Proving Temple's hypothesis for ¹Σg⁺, ³Σu⁺ and ¹Σu⁺ in two electrons on charges 1/2, 1 and 1/2 (line, R = 4 bohr)

Two electrons move in the continuum around fixed point charges: X(1), X(2) and X(3) lie on a line in that order, with spacing R, where R = 4. In atomic units Ĥ = h₁ + h₂ + 1/r₁₂, with h = −∇²/2 − (1/2)/r_X(1) − 1/r_X(2) − (1/2)/r_X(3). Energies omit the Coulomb energy among the centres, 2·(1/2)/4 + (1/4)/8 = 0.28125. The point group is D∞h, of whose rotations about the z axis only multiples of 45° are used to sort the states. In each of the sectors ¹Σg⁺ (totally symmetric), ³Σu⁺ (transforming like z) and ¹Σu⁺, the levels are E₀ ≤ E₁ ≤ …, with each multiplet counted once. How much repulsion must a bound on E₁ keep for Temple's inequality to bound E₀?

Bounds are rounded outwards (lower ones and ρ down, upper ones up). Gaps and widths come from the printed numbers, and the gaps are rounded up.

For a normalized ψ of K symmetrized correlated Gaussians, λ = ⟨Ĥ⟩ is an upper bound and r = (Ĥ − λ)ψ is the residual. If λ < ρ ≤ E₁, then (Ĥ − E₀)(Ĥ − ρ) ≥ 0, which gives Temple's E₀ ≥ λ − ‖r‖²/(ρ − λ). Even with half its kinetic energy, h is certified to stay above −1.34. So with T the electrons' kinetic energy and any s > 0, Ĥ + c ≥ (T + s)/2 for c = 2.68 + s/2. Dividing the product by Ĥ + c discounts the residual's short wavelengths, and gives the weighted bound E₀ ≥ λ − μ(ρ + c)/(ρ − λ) for a certified μ ≥ 2⟨r|(T + s)⁻¹|r⟩. Both norms are rounded up far enough to cover the rounding of λ.

The states of h below −0.098 are counted by the eigenvalues above 1 of its Birman–Schwinger kernel. Expanding that in 1518 Sturmians, with a bound on the rest, shows that eigenvalue number 31 is at most 0.977, so there are only 30: 6×σg + 4×σu + 4×πu + 2×πg + 2×δg + δu + φu. Gaussian orbitals |i⟩ approximate those, and 2×σu + 2×πu + 3×σg + πg + δg more, marked °, allow for correlation. Bounds on their residuals prove h ≥ Σ eᵢ|i⟩⟨i| − 0.098(1 − P), where P projects on all 43. These are the main ones used below, with their radius about the centre of charge, their mean inverse distance from each kind of centre (which shows where they sit) and their e:

orbital | √⟨r²⟩ | ⟨1/r_X(1)⟩ | ⟨1/r_X(2)⟩ | e
1σg | 1.75 | 0.25 | 0.99 | −0.7516
1σu | 4.11 | 0.37 | 0.30 | −0.4307
2σg | 4.67 | 0.36 | 0.33 | −0.3773
3σg | 5.7 | 0.21 | 0.23 | −0.2422
2σu | 7.7 | 0.18 | 0.20 | −0.1982
4σg | 9.2 | 0.15 | 0.17 | −0.1732
3σu | 7.9 | 0.19 | 0.16 | −0.1501
5σg | 11 | 0.12 | 0.12 | −0.1295
4σu | 13 | 0.10 | 0.11 | −0.1136
8σg° | 6.8 | 0.25 | 0.89 | 0.0114

Without repulsion a configuration has its bare energy, the sum of its e. A state with an electron outside P is only known to lie above −0.7516 − 0.098 = −0.8496, a ceiling on every bound from these orbitals. Bazley's projection restores part of the repulsion: by Cauchy–Schwarz, 1/r₁₂ is at least the operator that is (Q r₁₂ Q)⁻¹ on a set Q of configurations and 0 elsewhere, so that replacement lowers every level. A bound is set either by an eigenvalue of the matrix inside Q or by something left outside. Q starts from the lowest two configurations. Each later step adds the lowest one outside if that holds the bound down, and otherwise the one that gains most at that step. The first few give a certificate: with their bare energies D on a diagonal and a rounded matrix M ≥ Q r₁₂ Q, completing squares in D + M⁻¹ − x leaves as many negative ones as there are eigenvalues below x. That is done with the exact M⁻¹ and shown rounded, without terms under 0.0005, and rounding M and x can leave it a little below the table's row for the same configurations. The conclusions use each table's last row, and not these short certificates. Each table also shows how far below λ the two bounds on E₀ fall with that ρ, rounded up.

¹Σg⁺ has 9·10/2 (σg⊗σg) + 6·7/2 (σu⊗σu) + 6·7/2 (πu⊗πu) + 3·4/2 (πg⊗πg) + 3·4/2 (δg⊗δg) + 1·2/2 (δu⊗δu) + 1·2/2 (φu⊗φu) = 101 configurations. With K = 256 (39 s), λ = −1.03236577, ‖r‖² = 0.00293, s = 1, c = 3.18 and μ = 1.62×10⁻⁷.

added to Q | its bare energy | ρ set by | ρ | ρ − λ | Temple gap | weighted gap
nothing |  | 1σg 2σg | −1.129 | −0.09663423 | no bound | no bound
(1σg)² | −0.7516 − 0.7516 = −1.5032 | Q's matrix | −1.051 | −0.01863423 | no bound | no bound
1σg 2σg | −0.7516 − 0.3773 = −1.1289 | 1σg 3σg | −0.994 | 0.03836577 | 0.0764 | 0.00000924
1σg 3σg | −0.7516 − 0.2422 = −0.9938 | 1σg 4σg | −0.925 | 0.10736577 | 0.0273 | 0.00000341
1σg 4σg | −0.7516 − 0.1732 = −0.9248 | 1σg 5σg | −0.882 | 0.15036577 | 0.0195 | 0.00000248
1σg 5σg | −0.7516 − 0.1295 = −0.8811 | Q's matrix | −0.876 | 0.15636577 | 0.0188 | 0.00000239
1σg 8σg° | −0.7516 + 0.0114 = −0.7402 | Q's matrix | −0.874 | 0.15836577 | 0.0186 | 0.00000236
all 101 |  | Q's matrix | −0.867 | 0.16536577 | 0.0178 | 0.00000227

In this order it takes two configurations to lift ρ above λ. For the first three, with x = −0.871:

rows of M | rows of M⁻¹, to four decimals | diagonal of D + M⁻¹ − x
2.22  −0.71  −0.32 | 0.4780  0.0738  0.0275 | −0.1542
−0.71  4.60  0.00 | 0.0738  0.2288  0.0042 | −0.0291
−0.32  0.00  5.57 | 0.0275  0.0042  0.1811 | 0.0583

The quadratic form is about −0.154(v₁ − 0.478v₂ − 0.178v₃)² + 0.0632(v₃ + 0.275v₂)² + 0.0014v₂². Outside Q nothing is below 1σg 4σg at −0.9248, so E₁ ≥ −0.9248.

³Σu⁺ has 9·6 (σg⊗σu) + 6·3 (πu⊗πg) + 3·1 (δg⊗δu) = 75 configurations. With K = 256 (37 s), λ = −0.94593752, ‖r‖² = 0.00263, s = 1, c = 3.18 and μ = 1.70×10⁻⁷.

added to Q | its bare energy | ρ set by | ρ | ρ − λ | Temple gap | weighted gap
nothing |  | 1σg 2σu | −0.950 | −0.00406248 | no bound | no bound
1σg 1σu | −0.7516 − 0.4307 = −1.1823 | 1σg 2σu | −0.950 | −0.00406248 | no bound | no bound
1σg 2σu | −0.7516 − 0.1982 = −0.9498 | 1σg 3σu | −0.902 | 0.04393752 | 0.0599 | 0.00000882
1σg 3σu | −0.7516 − 0.1501 = −0.9017 | 1σg 4σu | −0.866 | 0.07993752 | 0.0330 | 0.00000493
1σg 4σu | −0.7516 − 0.1136 = −0.8652 | ceiling | −0.850 | 0.09593752 | 0.0275 | 0.00000413

In this order it takes two configurations to lift ρ above λ. For the first three, with x = −0.81:

rows of M | rows of M⁻¹, to four decimals | diagonal of D + M⁻¹ − x
4.41  −0.97  −0.12 | 0.2340  0.0320  0.0078 | −0.1383
−0.97  7.32  −0.96 | 0.0320  0.1433  0.0188 | 0.0035
−0.12  −0.96  7.53 | 0.0078  0.0188  0.1353 | 0.0436

The quadratic form is about −0.138(v₁ − 0.232v₂ − 0.057v₃)² + 0.0441(v₃ + 0.467v₂)² + 0.0013v₂². Outside Q nothing is below 1σg 4σu at −0.8652, so E₁ ≥ −0.8652.

¹Σu⁺ has 9·6 (σg⊗σu) + 6·3 (πu⊗πg) + 3·1 (δg⊗δu) = 75 configurations. With K = 256 (36 s), λ = −0.92248593, ‖r‖² = 0.00299, s = 1, c = 3.18 and μ = 1.72×10⁻⁷.

added to Q | its bare energy | ρ set by | ρ | ρ − λ | Temple gap | weighted gap
nothing |  | 1σg 2σu | −0.950 | −0.02751407 | no bound | no bound
1σg 1σu | −0.7516 − 0.4307 = −1.1823 | Q's matrix | −0.930 | −0.00751407 | no bound | no bound
1σg 2σu | −0.7516 − 0.1982 = −0.9498 | 1σg 3σu | −0.902 | 0.02048593 | 0.146 | 0.00001913
1σg 3σu | −0.7516 − 0.1501 = −0.9017 | 1σg 4σu | −0.866 | 0.05648593 | 0.0530 | 0.00000705
1σg 4σu | −0.7516 − 0.1136 = −0.8652 | ceiling | −0.850 | 0.07248593 | 0.0413 | 0.00000553

In this order it takes two configurations to lift ρ above λ. For the first three, with x = −0.802:

rows of M | rows of M⁻¹, to four decimals | diagonal of D + M⁻¹ − x
3.96  −1.18  −0.20 | 0.2667  0.0455  0.0131 | −0.1136
−1.18  7.21  −1.00 | 0.0455  0.1491  0.0210 | 0.0013
−0.20  −1.00  7.52 | 0.0131  0.0210  0.1361 | 0.0364

The quadratic form is about −0.114(v₁ − 0.400v₂ − 0.116v₃)² + 0.0379(v₃ + 0.693v₂)² + 0.0012v₂². Outside Q nothing is below 1σg 4σu at −0.8652, so E₁ ≥ −0.8652.

Below, E₀ is enclosed by λ and the smallest gap. Separate Ritz calculations bound E₁ from above. The width of E₀'s enclosure is given relative to the ionization energy (the ion's ground energy, from a separate trial function, less this level's upper bound: −0.751 + 1.032 = 0.281 for ¹Σg⁺, −0.751 + 0.945 = 0.194 for ³Σu⁺, −0.751 + 0.922 = 0.171 for ¹Σu⁺).

sector | leading configurations of E₀ → E₁ (uncertified) | E₀ | width | E₁ | E₁ − E₀
¹Σg⁺ | (1σg)² (67%) → 1σg 2σg (41%) | [−1.03236804, −1.03236577] | 0.00081% | [−0.867, −0.857] | [0.165, 0.176]
³Σu⁺ | 1σg 1σu (91%) → not identified | [−0.94594165, −0.94593752] | 0.0021% | [−0.85, −0.815] | [0.095, 0.131]
¹Σu⁺ | 1σg 1σu (83%) → not identified | [−0.92249146, −0.92248593] | 0.0032% | [−0.85, −0.811] | [0.072, 0.112]

The lowest triplet is ³Σu⁺, as the same methods give ³Σg⁺ ≥ −0.9118 and at least −0.8496 in every other sector.